Lower bounds from spin-reflection positivity for a 16-site piece of the square lattice in the attractive Hubbard model

The sites, with one orbital each, lie on a square grid:

 1   2   3   4
 5   6   7   8
         9  10  11  12
        13  14  15  16

The 22 nearest-neighbour bonds are 1–2–3–4, 5–6–7–8, 9–10–11–12, 13–14–15–16, 1–5, 2–6, 3–7, 4–8, 7–9, 8–10, 9–13, 10–14, 11–15 and 12–16. The Hamiltonian is H = −Σ tᵢⱼhᵢⱼ + U Σ nᵢ↑nᵢ↓, where hᵢⱼ = Σσ (c†ᵢσ cⱼσ + h.c.) hops along a bond. The hopping tᵢⱼ is 0.3 on the diagonals 1–6, 2–5, 2–7, 3–6, 3–8, 4–7, 6–9, 7–10, 8–9, 8–11, 9–14, 10–13, 10–15, 11–14, 11–16 and 12–15, and 1 on the other bonds, with U = −2.

E(N) is the lowest energy of this finite lattice model with N electrons. We certify E(4) and its even neighbours.

Bounds are rounded outwards (lower ones down, upper ones up), unless marked ≈. Differences and percentages come from the printed numbers.

Every multiplet of 4 electrons has a state with two of each spin. Its amplitudes form a 120×120 matrix W, indexed by the up and down occupations a and b. H acts as L(W) = TW + WT + D∘W, where T is the one-body operator for two spinless fermions, ∘ multiplies entries and D(a, b) = −2a·b. So D is minus a Gram matrix.

Replacing a Hermitian W by |W| can't raise that term and changes no other, so some lowest state has W₀ ⪰ 0 (Lieb). If W ≻ 0 and L(W) ⪰ eW, then E(4) tr(W₀W) = tr(W₀L(W)) ≥ e tr(W₀W). This matrix form of Barta's bound needs only 120×120 factorizations for 14,400 amplitudes. The one-electron levels are −3.671, −2.891, −2.014, −1.601, −0.510, −0.502, −0.012, 0.135, 0.467, 0.965, 1.088, 1.151, 1.325, 1.682, 2.090 and 2.298. W = 1 has L(W) = 2T − 4, so the lowest two give e ≈ 2×(−6.562) − 4 = −17.124. The best determinant found gives −13.72998 and a converged Lanczos vector −13.89661. Errors below are measured from the latter, as shares of the correlation energy between the two, 0.16663.

The matrix exp(−βT) is a number-projected BCS state, and multiplying its entries by exp(−gD), a Gutzwiller factor, keeps it positive. With tr W² = 1 and δ = 10⁻⁷ added to the diagonal, the largest e and the Rayleigh quotient bracket E(4) (a dash is below −100):

β | g = 0 | g = 0.05 | g = 0.1 | g = 0.2 | g = 0.3
0.3 | [−14.89, −10.1] | [−15.0, −9.7] | [−15.1, −9.3] | [−15.3, −8.5] | [−15.5, −7.8]
0.5 | [−14.36, −12.1] | [−14.44, −11.9] | [−14.52, −11.6] | [−14.70, −10.9] | [−14.90, −10.1]
0.7 | [−38, −13.03] | [−14.26, −12.94] | [−14.24, −12.8] | [−14.40, −12.3] | [−14.57, −11.6]
1.5 | [–, −13.67] | [−34, −13.74] | [−17.7, −13.78] | [−14.09, −13.69] | [−14.20, −13.37]
3 | [–, −13.72] | [−48, −13.814] | [−33, −13.864] | [−27, −13.836] | [−25, −13.59]
10 | [–, −13.71] | [−72, −13.800] | [−58, −13.851] | [−45, −13.830] | [−38, −13.60]

The best lower bound here, at β = 1.5 and g = 0.2, errs by 116%, and the best upper bound, at β = 3 and g = 0.1, by 20%. The latter state's own lower bound is worse than that of W = 1. Lanczos vectors grown from W = 1 needn't be positive, so δ is tuned for their lower bounds.

steps | least eigenvalue of W | δ | E(4) ≥ | error | E(4) ≤ | error
4 | −0.04 | 0.1 | −14.57 | 404% | −12.556 | 805%
8 | −0.01 | 0.1 | −14.61 | 428% | −13.852 | 27%
12 | −2×10⁻⁴ | 0.03 | −14.55 | 392% | −13.89601 | 0.36%
16 | 7×10⁻⁶ | 0.001 | −13.926 | 18% | −13.89659 | 0.012%

After 52 Lanczos steps, W's eigenvalues begin 0.982, 0.101, 0.074, 0.064 and 0.062. With δ = 10⁻⁷ it proves −13.89662 ≤ E(4) ≤ −13.89661, in 0.03 s. Other sectors go the same way.

N | size of W | free electrons | E(N) ≥ | E(N) ≤ | E(N) − E(N − 2)
2 | 16 | −7.342 | −7.6017 | −7.6016 | –
4 | 120 | −13.124 | −13.8967 | −13.8966 | [−6.2951, −6.2949]
6 | 560 | −17.152 | −18.6993 | −18.6992 | [−4.8027, −4.8025]

So at N = 4 the next pair costs 1.4922 to 1.4926 more than the last, against 1.754 for free electrons.